An electron in a fourfold-symmetric island with 6 facets

In nm, the crystal is cut out by z ≥ 0, z ≤ 2 and x + z ≤ 4, with their images under x → −x, y → −y and x ↔ y. Bound the lowest eigenvalue λ of the continuum −∇² with hard walls, and the confinement energy 38.1λ/m meV for an effective mass of m = 0.04 electron masses.

Bounds are rounded outwards (lower ones down, upper ones up). Gaps, percentages and energies in meV come from the printed bounds.

facet | copies | corners | area | distance from (0, 0, 1) | copies×area/distance
z = 0 | 1 | (−4, −4, 0), (4, −4, 0), (4, 4, 0), (−4, 4, 0) | 64 | 1 | 64
z = 2 | 1 | (−2, −2, 2), (2, −2, 2), (2, 2, 2), (−2, 2, 2) | 16 | 1 | 16
x + z = 4 | 4 | (4, −4, 0), (4, 4, 0), (2, 2, 2), (2, −2, 2) | 12√2 | 3√2/2 | 32

The volume is 64/3 + 16/3 + 48 = 224/3, and a ball of that volume has a lower level (Faber–Krahn), so λ ≥ 1.446. A trial state that is constant on scaled copies of the surface gives λ ≤ π²Σ(area/distance)/(3×volume) ≈ π²×112.00/(3×74.667), at most 4.935.

The section at height z has the area S = 64 − 32z + 4z² for 0 ≤ z ≤ 2. By Faber–Krahn in the plane it costs at least V = (2.4048255…)²π/S, so the lowest level of −f″ + Vf is a lower bound. With each slab's least V, integrate −f″ + Vf = 2.97f downwards from f(2) = 0:

down to z | largest S | V ≥ | −f′/f
1.9 | 17.64 | 1.02 | 9.93
1.8 | 19.36 | 0.938 | 4.86
1.7 | 21.16 | 0.858 | 3.12
1.6 | 23.04 | 0.788 | 2.21
1.5 | 25.00 | 0.726 | 1.62
1.4 | 27.04 | 0.671 | 1.19
1.3 | 29.16 | 0.623 | 0.855
1.2 | 31.36 | 0.579 | 0.565
1.1 | 33.64 | 0.540 | 0.303
1 | 36.00 | 0.504 | 0.053
0.9 | 38.44 | 0.472 | −0.198
0.8 | 40.96 | 0.443 | −0.462
0.7 | 43.56 | 0.417 | −0.755
0.6 | 46.24 | 0.392 | −1.10
0.5 | 49.00 | 0.370 | −1.53
0.4 | 51.84 | 0.350 | −2.12
0.3 | 54.76 | 0.331 | −3.04
0.2 | 57.76 | 0.314 | −4.77
0.1 | 60.84 | 0.298 | −9.72
0 | 64.00 | 0.283 | −520

With no node, λ ≥ 2.97. Among states even under x → −x and y → −y, Liu's Crouzeix–Raviart bound (9452 faces) puts the first two levels above 2.71 and 4.41. Given the second, Lehmann–Goerisch turns each Ritz upper bound into a lower one, here with polynomials on 94 tetrahedra:

degree | functions | lower | upper | gap/upper | time
2 | 106 | 2.98 | 3.21 | 7.2% | 30 ms
3 | 376 | 3.1366 | 3.1445 | 0.25% | 60 ms
4 | 916 | 3.14156 | 3.14247 | 0.029% | 0.1 s
6 | 3182 | 3.14215 | 3.14229 | 0.0045% | 0.6 s

With 3.14215 ≤ λ ≤ 3.14229, the energy is 2992.89 to 2993.04 meV, of which Faber–Krahn proves 46% and the slices 95%. The lowest level that is odd under x → −x lies in [4.1267, 4.1302], by the same method, so it is 937.6 to 941.2 meV higher.